Certified correlations of a spin-(½, ½, 1, 1) Heisenberg branched chain with four sites and one pendant spin per cell

Each cell n ∈ ℤ has spins aₙ, bₙ, cₙ and dₙ of lengths ½, ½, 1 and 1 (ħ = 1), and

H = Σₙ [0.25 (aₙ·bₙ + aₙ·aₙ₊₁ + cₙ·dₙ) + bₙ·cₙ].

Bound the mean of O = cₙ·dₙ, averaged over n, in every ground state, and then other correlations.

Bounds, including those on probabilities, are rounded outwards (lower ones down, upper ones up). Widths and probabilities come from the printed bounds.

The spectrum of O runs from −2 to 1. A matrix-product state of bond dimension χ = 48 has energy at most U = −1.4715 per cell. A ground state of H is a trial state for H + tΣₙO, so if that operator's energy is at least L(t), then t⟨O⟩ ≥ L(t) − U.

For t = 0.5, that operator is the sum of the translates of

K = 0.25 a₁·b₁ + 0.25 a₁·a₂ + b₁·c₁ + 0.75 c₁·d₁.

The sectors of K begin at −2.299 for total spin ½, −2.009 for 3/2, −0.771 for 5/2 and 1.375 for 7/2. So ⟨O⟩ ≥ (−2.299 + 1.4715)/0.5 ≥ −1.655.

For t = −0.25, take

K = 0.25 a₁·b₁ + 0.25 a₁·a₂ + b₁·c₁.

The cluster also holds d₁, which this operator leaves free but the sectors count. The sectors of K begin at −1.19902 for total spin ½, −1.19902 for 3/2, −0.969 for 5/2 and 0.625 for 7/2. The lowest is a root of 32λ³ + 52λ² + 3λ − 16. So ⟨O⟩ ≤ (−1.200 + 1.4715)/(−0.25) ≤ −1.086.

Averaged over translations, any state's density matrix on the consecutive sites a₁, b₁, c₁, d₁, a₂, b₂, c₂, d₂, a₃ (written a₁…a₃) has equal marginals on its first and last five spins. Minimizing the energy over all such matrices, at round values of t picked with hindsight from the optimization below, gives:

t | L(t) | ⟨O⟩
−0.5 | −1.330 | ≤ −0.283
−0.2 | −1.2049 | ≤ −1.333
−0.1 | −1.3418 | ≤ −1.297
0.1 | −1.6293 | ≥ −1.578
0.2 | −1.7793 | ≥ −1.539
0.5 | −2.252 | ≥ −1.561

With t optimized for each side, and shown rounded, the interval closes as follows. Each row rests on separate certificates, which are not printed. Widths are fractions of the operator's spectral range.

best cluster tried of each length, by L(0) | L(0) | best t (lower, upper) | ⟨O⟩ | width | time
a₁…a₂ | −1.542 | 0.6207, −0.25 | −1.650 to −1.089 | 19% | 0.06 s
d₁…a₃ | −1.541 | 0.6203, −0.248 | −1.650 to −1.091 | 19% | 0.1 s
a₁…c₂ | −1.541 | 0.614, −0.2477 | −1.649 to −1.097 | 18% | 0.2 s
a₁…d₂ | −1.541 | 0.614, −0.2477 | −1.649 to −1.097 | 18% | 0.5 s
a₁…a₃ | −1.484 | 0.24607, −0.204 | −1.537 to −1.333 | 6.8% | 1 s

Without any U, a₁…a₃ allows −2 to 1; with U = −0.87499 (χ = 1), −1.989 to 0.890; with U = −1.423 (χ = 2), −1.656 to −1.127; with U = −1.4642 (χ = 4), −1.563 to −1.299.

The same method bounds other means. The last two columns, from the density matrix that gives L(0) and from the trial state, are uncertified.

operator | spectral range | proved on a₁…a₃ | width | at L(0) | trial state
aₙ·bₙ | 1 | −0.233 to −0.014 | 22% | −0.126 | −0.126
aₙ·aₙ₊₁ | 1 | −0.500 to −0.363 | 14% | −0.466 | −0.417
bₙ·cₙ | 1.5 | −0.999 to −0.928 | 4.7% | −0.976 | −0.976
cₙ·dₙ | 3 | −1.537 to −1.333 | 6.8% | −1.438 | −1.439
(cₙ·dₙ)² | 3 | 2.027 to 2.613 | 20% | 2.318 | 2.321
dₙ·aₙ₊₁ | 1.5 | −0.134 to 0.433 | 38% | 0.285 | 0.268
aₙ·cₙ | 1.5 | 0.005 to 0.373 | 25% | 0.223 | 0.223
bₙ·dₙ | 1.5 | 0.340 to 0.473 | 8.9% | 0.419 | 0.420
cₙ·aₙ₊₁ | 1.5 | −0.363 to 0.048 | 27% | −0.174 | −0.162

These averages over n have consequences. The spins aₙ and aₙ₊₁ are entangled for at least some n, as −0.363 < −0.25, the limit for separable states, and form a singlet with mean probability 61.3 to 75.0%. The spins bₙ and cₙ are entangled for at least some n, as −0.928 < −0.5. The spins cₙ and dₙ are entangled for at least some n, as −1.333 < −1. The signs of ⟨dₙ·aₙ₊₁⟩ and ⟨cₙ·aₙ₊₁⟩ stay open.